A sum of squares for the Ising model in a tilted field on the complete bipartite graph of 2 + 3 sites

Each site has a spin ½ with Pauli matrices X, Y, Z, and a string is a product of these. Enclose the lowest eigenvalue E₀ of
  (a) H = −2Z₁Z₃ − 2Z₁Z₄ − 2Z₁Z₅ − 2Z₂Z₃ − 2Z₂Z₄ − 2Z₂Z₅ − 5X₁ − 5X₂ − 4X₃ − 4X₄ − 4X₅ − Z₁ − Z₂ − Z₃ − Z₄ − Z₅
  (b) H = −3Z₁Z₃ − 3Z₁Z₄ − 3Z₁Z₅ + 3Z₂Z₃ + 3Z₂Z₄ + 3Z₂Z₅ − X₁ − 4X₂ − 4X₃ − 4X₄ − 4X₅ − 2Z₁ − 2Z₂ − 2Z₃ − 2Z₄ − 2Z₅

Bounds are rounded outwards (lower ones down, upper ones up). Unless stated otherwise, percentages come from the rounded numbers as printed.

(a) Giving each term its own lowest eigenvalue, E₀ ≥ −39. The aim is to write the energy as a constant plus squares A†A, whose means cannot be negative. H is unchanged by the site permutations (3 4 5), (1 2) and (3 4). Average the ground state over the group that these generate, and write ≃ between operators that then have equal means. Then H ≃ −12Z₁Z₃ − 10X₁ − 12X₃ − 2Z₁ − 3Z₃. In A†A, two strings with real coefficients leave a cross term only if they commute, and a relative factor i reverses that. Take
  A₁ = 11 − 4Z₁Z₄ − 9X₁ − 4Z₁ − Z₁Z₂
    A₁² = 235 − 88Z₁Z₄ − 198X₁ − 88Z₁ − 22Z₁Z₂ + 32Z₄ + 8Z₂Z₄ + 8Z₂ ≃ 235 − 80Z₁Z₃ − 198X₁ − 80Z₁ − 22Z₁Z₂ + 32Z₃
  A₂ = 4 − Z₁Z₅ − Z₂Z₅ − 3X₅ − Z₅
    A₂² = 28 − 8Z₁Z₅ − 8Z₂Z₅ − 24X₅ − 8Z₅ + 2Z₁Z₂ + 2Z₁ + 2Z₂ ≃ 28 − 16Z₁Z₃ − 24X₃ − 8Z₃ + 2Z₁Z₂ + 4Z₁
Let W = A₁² + 10A₂², and compare it with the energy term by term:
operator | coefficient in W | in 20H
Z₁Z₃ | −80 + 10·(−16) = −240 | −240
X₁ | −198 | −200
X₃ | 10·(−24) = −240 | −240
Z₁ | −80 + 10·4 = −40 | −40
Z₃ | 32 + 10·(−8) = −48 | −60
Z₁Z₂ | −22 + 10·2 = −2 | 0
1 | 235 + 10·28 = 515 | 0
So 20H ≃ W − 515 − 2X₁ − 12Z₃ + 2Z₁Z₂. As ⟨W⟩ ≥ 0 and no string's mean exceeds 1 in size, E₀ ≥ (−515 − 2 − 12 − 2)/20 = −26.55.

For an upper bound, take these blocks side by side (unnormalized, with Z = 1 on ↑):
  5|↑↑⟩ + 2|↑↓⟩ + 2|↓↑⟩ + |↓↓⟩ on sites 1 and 3, with ⟨X₁⟩ = ⟨Z₁⟩ = ⟨X₃⟩ = ⟨Z₃⟩ = 12/17, ⟨Z₁Z₃⟩ = 9/17
  5|↑↑⟩ + 2|↑↓⟩ + 2|↓↑⟩ + |↓↓⟩ on sites 2 and 4, with ⟨X₂⟩ = ⟨Z₂⟩ = ⟨X₄⟩ = ⟨Z₄⟩ = 12/17, ⟨Z₂Z₄⟩ = 9/17
  2|↑⟩ + |↓⟩ on site 5, with ⟨X₅⟩ = 4/5, ⟨Z₅⟩ = 3/5
A term's mean is the product of its parts' means in the blocks. This gives ⟨H⟩ = −2·(9/17) − 2·(12/17)·(12/17) − 2·(12/17)·(3/5) − 2·(12/17)·(12/17) − 2·(9/17) − 2·(12/17)·(3/5) − 5·(12/17) − 5·(12/17) − 4·(12/17) − 4·(12/17) − 4·(4/5) − 12/17 − 12/17 − 12/17 − 12/17 − 3/5 ≤ −25.1342.

Hence −26.55 ≤ E₀ ≤ −25.1342, a gap of 5.6% of the trial energy's depth below the spectrum's mean (at 0). Numerically (uncertified) E₀ ≈ −25.4633, so the lower bound has 77% of the slack. Of the unrounded lower bound's slack in the ground state, in shares rounded to add up, the squares in turn hold 41%, 22%, and the leftover terms 37%.

(b) Term by term, E₀ ≥ −45. H is unchanged by the site permutations (3 4 5) and (3 4). Average the ground state over the group that these generate, and write ≃ between operators that then have equal means. Then H ≃ −9Z₁Z₃ + 9Z₂Z₃ − X₁ − 4X₂ − 12X₃ − 2Z₁ − 2Z₂ − 6Z₃. Take
  A₁ = Z₁ + 6Z₂ + 3Z₄ − 4iY₂
    A₁†A₁ = 62 + 12Z₁Z₂ + 6Z₁Z₄ + 36Z₂Z₄ − 48X₂ ≃ 62 + 12Z₁Z₂ + 6Z₁Z₃ + 36Z₂Z₃ − 48X₂
  A₂ = 3 − 8Z₁Z₅ + 2Z₁ + 4iZ₁Y₅ − 2Z₁Z₂
    A₂†A₂ = 97 − 48Z₁Z₅ + 12Z₁ − 12Z₁Z₂ − 32Z₅ − 64X₅ + 32Z₂Z₅ − 8Z₂ ≃ 97 − 48Z₁Z₃ + 12Z₁ − 12Z₁Z₂ − 32Z₃ − 64X₃ + 32Z₂Z₃ − 8Z₂
  A₃ = 6 − X₁ − 4Z₁ + Z₁Z₂
    A₃² = 54 − 12X₁ − 48Z₁ + 12Z₁Z₂ − 8Z₂
Let W = 4A₁†A₁ + 9A₂†A₂ + 4A₃²:
operator | in W | in 48H
Z₁Z₃ | 4·6 + 9·(−48) = −408 | −432
Z₂Z₃ | 4·36 + 9·32 = 432 | 432
X₁ | 4·(−12) = −48 | −48
X₂ | 4·(−48) = −192 | −192
X₃ | 9·(−64) = −576 | −576
Z₁ | 9·12 + 4·(−48) = −84 | −96
Z₂ | 9·(−8) + 4·(−8) = −104 | −96
Z₃ | 9·(−32) = −288 | −288
Z₁Z₂ | 4·12 + 9·(−12) + 4·12 = −12 | 0
1 | 4·62 + 9·97 + 4·54 = 1337 | 0
So 48H ≃ W − 1337 − 24Z₁Z₃ − 12Z₁ + 8Z₂ + 12Z₁Z₂. Thus E₀ ≥ (−1337 − 24 − 12 − 8 − 12)/48 = −1393/48 ≥ −29.0209.

For an upper bound, take these blocks side by side:
  4|↑↑⟩ + |↑↓⟩ on sites 1 and 3, with ⟨X₁⟩ = 0, ⟨Z₁⟩ = 1, ⟨X₃⟩ = 8/17, ⟨Z₃⟩ = ⟨Z₁Z₃⟩ = 15/17
  2|↑↑⟩ + |↑↓⟩ + 7|↓↑⟩ + 2|↓↓⟩ on sites 2 and 5, with ⟨X₂⟩ = ⟨X₅⟩ = 16/29, ⟨Z₂⟩ = −24/29, ⟨Z₅⟩ = 24/29, ⟨Z₂Z₅⟩ = −21/29
  4|↑⟩ + |↓⟩ on site 4, with ⟨X₄⟩ = 8/17, ⟨Z₄⟩ = 15/17
This gives ⟨H⟩ = −3·(15/17) − 3·(15/17) − 3·(24/29) + 3·(−24/29)·(15/17) + 3·(−24/29)·(15/17) + 3·(−21/29) − 4·(16/29) − 4·(8/17) − 4·(8/17) − 4·(16/29) − 2 − 2·(−24/29) − 2·(15/17) − 2·(15/17) − 2·(24/29) ≤ −28.0385.

Hence −29.0209 ≤ E₀ ≤ −28.0385, a gap of 3.5% of the trial energy's depth below the spectrum's mean (at 0). Numerically E₀ ≈ −28.1935, so the lower bound has 84% of the slack. The squares hold 35%, 27%, 19%, and the leftover terms 19%.